Saturation field of competing exchange on a six-coordinated tetragonal net, J = (1, −1)

Spins 1/2 sit on an infinite six-coordinated tetragonal net. Its 3D cell has two sites (A1, A2), and A1(0,0,1) is A1 shifted by (0,0,1) cells. Each cell's six bonds form two symmetry classes:
class 1, J₁ = 1: A1–A1(0,0,1), A2–A2(0,0,1) (making chains)
class 2, J₂ = −1: A1–A2, A1–A2(−1,0,−1), A1–A2(0,1,−1), A1–A2(−1,1,1) (making separate nets)
H = Σ J Sᵢ·Sⱼ − h Σ Sᶻᵢ counts each bond once, with ħ = 1. Bound h*, the least h at which the fully polarized state is a ground state.

Bounds are rounded outwards (lower ones down, upper ones up), and a tiny safety margin can shift even round values. Gaps come from the printed bounds.

Let p₁, p₂ average the singlet projector Π = 1/4 − S·S by class, and n average ν = 1/2 − Sᶻ. A cell's energy exceeds the polarized state's by −2p₁ + 4p₂ + 2hn. Since 0 ≤ Πᵢⱼ ≤ νᵢ + νⱼ, and the antiferromagnetic couplings sum to 2 at A1, h* ≤ 2.

Give a magnon, or one flipped spin, the amplitudes u = 1, −1 on A1, A2, changing sign with each step along the third axis. A bond's Π is then (Δu)²/2, and by class Σ(Δu)² is 2 × 2² = 8 and 4. So h* ≥ (8 − 4)/(2 × 2) = 1.

This optimized state lies below the polarized one for h under its entry, by interval arithmetic.
state | h* ≥
one magnon, with Bloch phases (106°, −106°, −148°) per cell | 1.715
A search for compact bound states of two, three or four magnons found none that beats one magnon.

Spread the coefficients of −2p₁ + 4p₂ + 2hn over a cluster to make an operator W, perhaps with added terms whose weights cancel over equivalent places. If W ≥ 0, then summing its symmetry copies shows that no state lies below the polarized one, so h* ≤ h. Here are four of 43 clusters tried with tuned weights, each the best trade-off of bound and simplicity in its size range:
I, a class-2 bond with one of its ten neighbours: A1, A2, A1(0,0,1)
II, a class-1 bond with four of its ten neighbours: A1, A1(0,0,1), A2, A2(−1,0,0), A2(0,1,0), A2(−1,1,1)
III, a class-1 bond with six of its ten neighbours: A1, A1(0,0,1), A1(0,0,−1), A1(0,0,2), A2, A2(−1,0,0), A2(0,1,0), A2(−1,1,1)
IV, a class-2 hexagon with four of its 24 neighbours and two further sites: A1, A2, A1(1,0,1), A2(1,1,0), A1(1,1,0), A2(0,1,−1), A1(1,0,0), A2(0,1,0), A1(1,0,−2), A2(0,1,2), A1(1,0,−1), A2(0,1,1)
The table has the best h at which a search by Newton's method certified each, to 0.001, with the number of free weights in brackets.
cluster | sites | equal weights | tuned weights | added pair terms | added three-site terms | gap relative to 1.715 | seconds
I | 3 | 2.469 | 2.001 (2) | none free | not run | 17% | 0.3
II | 6 | 3.843 | 2.001 (1) | none free | none free | 17% | 1
III | 8 | 2.837 | 2.001 (3) | 2.001 (5) | 2.001 (6) | 17% | 2
IV | 12 | 3.320 | 1.716 (9) | 1.716 (35) | not run | 0.058% | 3

At h = 1.72, number the sites of IV from 1 to 12 and share out these weights evenly:
Π, class 1, total −2: −0.83 over 3–7, 6–8; −0.67 over 7–11, 8–12; −0.5 over 9–11, 10–12
Π, class 2, total 4: 1 over 1–2, 4–5; 2 over 1–6, 2–3, 3–4, 5–6; 0.75 over 3–10, 6–9; 0.25 over 7–12, 8–11
ν, total 3.44: −0.13 over 1, 2, 4, 5; 0.68 over 3, 6; 1.38 over 7, 8; 0.44 over 9, 10; 1.07 over 11, 12
With 1 to 6 flipped spins, W's lowest levels are 0.00070, 0.0048, 0.015, 0.031, 0.050, 0.073, and no other sector of flipped spins goes below the least of them. Interval Cholesky factorization proves W ≥ 0.00069 outside the polarized state, where it vanishes, so h* ≤ 1.72. The table's 1.716 comes from a separate certificate at that h, with the weights tuned to seven decimals.

The best upper bound is the table's entry for IV with tuned weights, whose certificate isn't printed. So 1.715 ≤ h* ≤ 1.716. The two sides are only 0.001 apart.